Weighted Anderson clusters for the spin-½ Heisenberg comb

Each cell n ∈ ℤ has spins aₙ and bₙ of length ½ (ħ = 1), and

H = Σₙ [−aₙ·aₙ₊₁ + 2 aₙ·bₙ].

Bound the ground-state energy per cell, e, by sharing each coupling among its copies in a finite cluster, equally and then optimally.

Gaps and percentage ranges come from the printed, rounded bounds, and the ranges are rounded outwards (lower ends down, upper ends up).

If the translates of K add up to H, then e is at least K's lowest level. All bounds are verified and rounded outwards. On the consecutive sites a₁, b₁, a₂, equal shares give

K = −a₁·a₂ + 2 a₁·b₁.

For total spin ½, with a₁ + b₁ of length 0 or 1, the matrix is [[−3/2, √3/4], [√3/4, 1]]. The sectors of K begin at −(1 + 2√7)/4 ≈ −1.573 for total spin ½ (2 multiplets) and 0.25 for 3/2 (1). So e ≥ −1.573.

On the consecutive sites a₁, b₁, a₂, b₂, a₃ (written a₁…a₃), equal shares give

K = −(1/2) (a₁·a₂ + a₂·a₃) + a₁·b₁ + a₂·b₂.

The sectors of K begin at −1.5573 for total spin ½ (5 multiplets), −0.711 for 3/2 (4) and 0.25 for 5/2 (1). So e ≥ −1.558.

The lowest multiplet has ⟨a₁·a₂⟩ = 0.08 and ⟨a₂·a₃⟩ = 0.13; ⟨a₁·b₁⟩ = −0.740 and ⟨a₂·b₂⟩ = −0.714. To first order, moving part of a positive coupling to a copy with a higher mean, or of a negative coupling to a copy with a lower mean, raises the level. Optimizing and rounding gives

K = −0.5 a₁·a₂ − 0.5 a₂·a₃ + 0.25 a₁·b₁ + 1.75 a₂·b₂.

The sectors of K begin at −1.5456 for total spin ½, −1.312 for 3/2 and 0.25 for 5/2. So e ≥ −1.5456. This cluster's −1.5454 in the table below uses the shares before rounding.

Matrix-product states of bond dimension χ give e ≤ −1.515 (χ = 2), −1.54082 (χ = 4) and −1.541100 (χ = 8 to 48). For 13 of the 23 clusters tried, picked by their results, the table has the lower bound with equal shares, that level's total spin, and the bound with optimized shares. A gap is the distance to −1.541100 as a fraction of |e| ≈ 1.541100.

cluster | spins | states | equal shares | total spin | gap | optimized | gap | time
a₁b₁a₂ | 3 | 8 | −1.573 | ½ | 2.1% | −1.573 | 2.1% | 0.01 s
a₁…b₂ | 4 | 16 | −1.573 | 0 | 2.1% | −1.573 | 2.1% | 0.01 s
a₁…a₃ | 5 | 32 | −1.558 | ½ | 1.1% | −1.5454 | 0.28% | 0.02 s
b₁…a₄ | 6 | 64 | −1.558 | degenerate | 1.1% | −1.5454 | 0.28% | 0.02 s
a₁…a₄ | 7 | 128 | −1.552 | ½ | 0.71% | −1.54185 | 0.049% | 0.04 s
b₁…a₅ | 8 | 256 | −1.552 | degenerate | 0.71% | −1.54185 | 0.049% | 0.08 s
a₁…a₅ | 9 | 512 | −1.5492 | ½ | 0.53% | −1.54134 | 0.016% | 0.1 s
b₁…a₆ | 10 | 1024 | −1.5492 | degenerate | 0.53% | −1.54134 | 0.016% | 0.2 s
a₁…a₆ | 11 | 2048 | −1.5476 | ½ | 0.42% | −1.54123 | 0.0084% | 0.3 s
b₁…a₇ | 12 | 4096 | −1.5476 | degenerate | 0.42% | −1.54123 | 0.0084% | 0.5 s
a₁…a₇ | 13 | 8192 | −1.5465 | ½ | 0.35% | −1.541188 | 0.0057% | 2 s
b₁…b₇ | 13 | 8192 | −1.5481 | ½ | 0.45% | −1.54123 | 0.0084% | 3 s
b₁…a₈ | 14 | 16384 | −1.5465 | degenerate | 0.35% | −1.541188 | 0.0057% | 4 s

So −1.541188 ≤ e ≤ −1.541100. The lower bound comes from the row a₁…a₇, by a separate certificate that is not printed. Optimized, a₁…a₃ already beats the −1.5465 of 13 spins with equal shares. On a₁…a₆ optimizing gains 0.00637. With the rest kept equal, reweighting aₙ·aₙ₊₁ alone recovers 39% of the unrounded gain; aₙ·bₙ alone, 77% (separate gains need not add up).

On a₁…a₇, the rounded shares below, listed from left to right, prove e ≥ −1.54121. This cluster's −1.541188 in the table above uses the shares before rounding. At the optimum, some state of the lowest level gives all copies of a term one mean. The means are uncertified.

term | copies' means at equal shares | new shares | common mean at the optimum | trial state
aₙ·aₙ₊₁ | 0.08, 0.08, 0.08, 0.08, 0.08, 0.13 | −0.06, −0.18, −0.25, −0.26, −0.18, −0.07 | 0.077 | 0.077
aₙ·bₙ | −0.74, −0.73, −0.73, −0.73, −0.73, −0.71 | 0, 0.25, 0.46, 0.55, 0.47, 0.27 | −0.732 | −0.732

The classical energy is −0.75, so fluctuations deepen it by 105.4 to 105.5%. Linear spin-wave theory gives −1.2121, above [−1.541188, −1.541100].

With coupling J on aₙ·bₙ, the cluster a₁…a₃ has these rounded best shares. The upper bounds use χ ≤ 16.

J | equal-share bound | shares of aₙ·aₙ₊₁ | aₙ·bₙ | e ≥ | e ≤
0.5 | −0.517 | −0.6, −0.4 | 0.1, 0.4 | −0.509 | −0.489
1 | −0.846 | −0.6, −0.4 | 0.2, 0.8 | −0.834 | −0.822
3 | −2.291 | −0.5, −0.5 | 0.25, 2.75 | −2.2809 | −2.2786
4 | −3.0317 | −0.5, −0.5 | 0.25, 3.75 | −3.0233 | −3.0219